A moment bootstrap for the spinless t–V model on a two-dimensional net with triangles, hexagons and five sites per cell at n = 1/2

Spinless fermions move on an infinite two-dimensional lattice with sites A, B, C, D and E in each cell. Each cell's bonds, with the far end's cell offset in brackets, are of four types:
  α: A–B, A–D
  β: A–C, C–A(1,0), C–A(0,1)
  γ: A–E
  δ: B–E, D–E
Coordination numbers are 6 for A, 2 for B and D, and 3 for C and E.

  H = Σ_bonds [−t T_ij + V q_i q_j],

with T_ij = c†_i c_j + h.c. and q_i = n_i − ½. Here t = 1 and V = 3. There are n = 1/2 fermions per site, or 5/2 per cell, and e is the ground-state energy per site. Which families of operators raise the lower bound on e most?

Bounds on e are rounded outwards (lower ones down, upper ones up), and a tiny safety margin can shift even round values. Gaps and percentages come from the rounded bounds.

For any operators O_a, the matrix ⟨O_a† O_b⟩ is positive semidefinite. The expectation values (moments) of a ground state averaged over the symmetries of H obey this. So the least energy of all symmetric moments that do, and that have the given density, is a lower bound, which a sum of squares certifies. Sites are named by position, so B10 is site B of cell (1,0). The equations of motion
  [c(A11), H] = −[c(C01) + c(C10) + c(B11) + c(C11) + c(D11) + c(E11)] + 3 [q(C01) + q(C10) + q(B11) + q(C11) + q(D11) + q(E11)] c(A11),
  [c(B00), H] = −[c(A00) + c(E00)] + 3 [q(A00) + q(E00)] c(B00),
  [c(C00), H] = −[c(A00) + c(A01) + c(A10)] + 3 [q(A00) + q(A01) + q(A10)] c(C00)
suggest which O to try.

Positive density matrices on single bonds, kept throughout, give e ≥ −2.80001. At that optimum the amplitudes g = ⟨c†_i c_j⟩ around site A have Σg² = 6 × 0.500² ≈ 1.500, above Pauli's limit ⟨n⟩(1 − ⟨n⟩) = 0.500 × 0.500 ≈ 0.250. Operators are taken from windows: those of radius 0 to 3, counted in bonds, around the sites A00 C00 hold 2, 9, 23 and 45 sites. Taking as O every c_i and c†_i in the largest window gives −1.89589. With windows of radius 0, 1, 2 and 3 this bound is −2.80001, −1.91831, −1.90244 and −1.89589.

Upper bounds come from trial states. Uncorrelated sites, filled at random, have energy 0. A Hartree–Fock state in a doubled cell (densities that differ by up to 0.70 on equivalent sites) gives e ≤ −1.09734. Separate strips holding 15/16 of the bonds, in matrix-product states of bond dimension 50, give e ≤ −1.07712. Large domains of trial states with densities 2/5 and 3/5 give e ≤ −1.19374. A gap is the distance from a lower bound to −1.19374, relative to the energy 1.19374 gained over the uncorrelated sites.

Each round now tries every remaining family and keeps the best. One-site operators fill the window of radius 3, and the others that of radius 2, which has 30 bonds. Here a pair i, j is a bond; a triple i, j, k is any three connected sites; l is two bonds from i. Adjoints are included. The 7-site ρ is the density matrix of the sites C01 C10 A11 B11 C11 D11 E11. A ground state also has ⟨[H, O]⟩ = 0, which is tried for number-conserving O of low degree whose equation needs no new moments. Trials above a size limit were skipped. Each entry is the rise of the rounded lower bound, in percent of the distance 0.70215 from −1.89589 to the upper bound, and 0 stands for anything under 0.05.
family | new moments at first | round 1 | round 2 | round 3 | round 4 | round 5
{n_i, c†_i c_j} | 265 | 86.9 | 0.7 | 0.4 | 0.4 | kept
c_i c_j | 51 | 48.0 | 0 | 0 | 0 | 0
q_i c_j | 400 | 96.4 | kept | kept | kept | kept
q_i q_j | 47 | 46.7 | 0 | 0 | 0 | 0.2
c_i c_j c_k | 234 | 46.7 | 0.6 | 0 | 0 | 0
q_i c_l | 934 | 12.6 | not tried | not tried | not tried | not tried
7-site ρ | 241 | 94.0 | 1.6 | kept | kept | kept
⟨[H, O]⟩ = 0 | 0 | no equations | 0.4 | 0.4 | kept | kept
Most of what 7-site ρ offered in round 1 is also supplied by q_i c_j. Most of what {n_i, c†_i c_j} offered in round 1 is also supplied by q_i c_j.

In the ladder each row adds to those above it. The last columns are some uncertified means at one optimum. Sums and limits use their unrounded values.
added | moments | largest matrix | seconds for this solve alone | lower bound | gap | T_ij on α | T_ij on β | T_ij on γ | q_i q_j on γ | T_ij on δ | Σg² | Pauli's limit
bonds only | 12 | 2 | <0.1 | −2.80001 | 135% | 1.000 | 1.000 | 1.000 | −0.250 | 1.000 | 1.500 | 0.250
c_i | 71 | 45 | <0.1 | −1.89589 | 59% | 0.295 | 0.465 | 0.281 | −0.250 | 0.607 | 0.225 | 0.250
q_i c_j | 471 | 105 | 0.6 | −1.21936 | 2.1% | 0.224 | 0.281 | 0.145 | 0.078 | 0.577 | 0.090 | 0.247
7-site ρ | 677 | 105 | 2 | −1.20820 | 1.2% | 0.210 | 0.275 | 0.124 | 0.089 | 0.584 | 0.083 | 0.250
⟨[H, O]⟩ = 0 | 677 | 105 | 1 | −1.20532 | 0.97% | 0.198 | 0.258 | 0.090 | 0.095 | 0.591 | 0.072 | 0.250
{n_i, c†_i c_j} | 916 | 106 | 2 | −1.20238 | 0.72% | 0.200 | 0.262 | 0.092 | 0.096 | 0.591 | 0.074 | 0.250
q_i q_j | 1132 | 136 | 2 | −1.20122 | 0.63% | 0.197 | 0.264 | 0.084 | 0.096 | 0.590 | 0.074 | 0.250

From the bound −1.20122 after round 5, leaving out c_i costs 0.01900; q_i c_j costs 0.01900; 7-site ρ costs 0.00645; {n_i, c†_i c_j} costs 0.00410; ⟨[H, O]⟩ = 0 costs 0.00323; q_i q_j costs 0.00116.

The gap 0.00748 of the best bound splits among the terms of H by the difference of their uncertified means:
term | coefficient per site | mean in the bound | in the best trial state | part of the gap
T_ij on α bonds | −0.4 | 0.19717 | 0.19684 | 0.0001
q_i q_j on α bonds | 1.2 | −0.15708 | −0.16478 | −0.0092
T_ij on β bonds | −0.6 | 0.26424 | 0.23659 | 0.0166
q_i q_j on β bonds | 1.8 | −0.20186 | −0.20467 | −0.0051
T_ij on γ bonds | −0.2 | 0.08438 | 0.07240 | 0.0024
q_i q_j on γ bonds | 0.6 | 0.09637 | 0.10250 | 0.0037
T_ij on δ bonds | −0.4 | 0.59049 | 0.58978 | 0.0003
q_i q_j on δ bonds | 1.2 | −0.18058 | −0.18169 | −0.0013

Result: −1.20122 ≤ e ≤ −1.19374, a gap of 0.63%. The best single-domain mean-field energy found, −1.09734, is too high by 0.09640 to 0.10388.